Extinction rate of a population with dormancy

Each site of an infinite chain is empty (0) or holds a particle (active, A, or dormant, D). Strings of adjacent sites change as follows:
A → 0 at rate 1
A → D at rate 0.5
D → A at rate 0.5
A0 → AA and 0A → AA at rate 0.5 each
Bound the gap α above the empty state: the supremum of the rates at which the mean particle number decays exponentially from every finite start.

Bounds are rounded outwards (lower ones down, upper ones up). The percentage width comes from the printed bounds.

Let [w] count the occurrences of a pattern w, with * for any site, and let a prime denote the expected rate of change. Empty sites can be eliminated, as in [A0] = [A] − [AA] − [AD]. Then
[A]′ = −0.5[A] + 0.5[D] − [AA] − 0.5[AD] − 0.5[DA]
[D]′ = 0.5[A] − 0.5[D]
[AA]′ = [A] − 4[AA] + [A*A] − [AAA] − [ADA]
[AD]′ = 0.5[AA] − 2[AD] + 0.5[DD] + 0.5[A*D] − 0.5[AAD] − 0.5[ADD]
[DA]′ = 0.5[AA] − 2[DA] + 0.5[DD] + 0.5[D*A] − 0.5[DAA] − 0.5[DDA]
[DD]′ = 0.5[AD] + 0.5[DA] − [DD]

Lower bounds. These equations need not close. It is enough to find a combination F, at least a multiple of the particle number, with F′ ≤ −γF in every finite configuration; then α ≥ γ.
- F = [A] + [D] has F′ = −[AA] − 0.5[AD] − 0.5[DA]. On the configurations A, D, AA, AD, DA, DD, −F′/F is 0, 0, 0.50, 0.25, 0.25, 0. In general −F′ = [AA] + 0.5[AD] + 0.5[DA] ≥ 0, which does not show decay.
- F = 70[A] + 100[D] − 25[AA] − 28[AD] − 28[DA] − 33[DD] = 45[A] + 67[D] + 25[0A] + 30[0D] + 2[AD] + 3[D0] has F′ = −10[A] − 15[D] + 2[AA] + 4.5[AD] + 4.5[DA] + 5[DD] − 25[A*A] − 14[A*D] + 25[AAA] + 14[AAD] + 25[ADA] + 14[ADD] − 14[D*A] + 14[DAA] + 14[DDA]. On the configurations A, D, AA, AD, DA, DD, −F′/F is 0.14, 0.15, 0.16, 0.14, 0.14, 0.15. In general −F′ − 0.14F = 0.04[D] + 0.2[0A] + 0.58[0D] + 1.7[AA] + 0.38[D0] + 0.58[DD] + 25[A0A] + 14[A0D] + 14[D0A] ≥ 0, so α ≥ 0.14.

Upper bounds. Ending the process once its particles span more than 2 sites only speeds the decay. The shapes A, D, AA, AD, DA, DD then have the generator G = [[−2.5,0.5,1,0,0,0], [0.5,−0.5,0,0,0,0], [2,0,−4,0.5,0.5,0], [0,1,0.5,−2.5,0,0.5], [0,1,0.5,0,−2.5,0.5], [0,0,0,0.5,0.5,−1]]. The vector f = (17, 41, 18, 33, 33, 46) has −Gf = (4, 12, 5, 9.5, 9.5, 13) ≤ 0.293f, so α ≤ 0.293. Widths 1, 2, 3, 5, 7 with f optimized give 0.382, 0.286, 0.225, 0.176, 0.1624 (the last in 2 s).

An F with F′ ≥ −γF likewise gives α ≤ γ. Linear programs over the patterns up to each length, verified in integers, give:
length | α ≥ | α ≤ | seconds
1 | none | 0.293 | 0.2
2 | 0.149 | 0.209 | 0.2
3 | 0.1558 | 0.180 | 0.3
4 | 0.1568 | 0.169 | 0.7
5 | 0.1571 | 0.1627 | 7

So 0.1571 ≤ α ≤ 0.1624, a width of 3.3% of the upper bound. Of the lengths tried, 2 is the first to prove exponential extinction.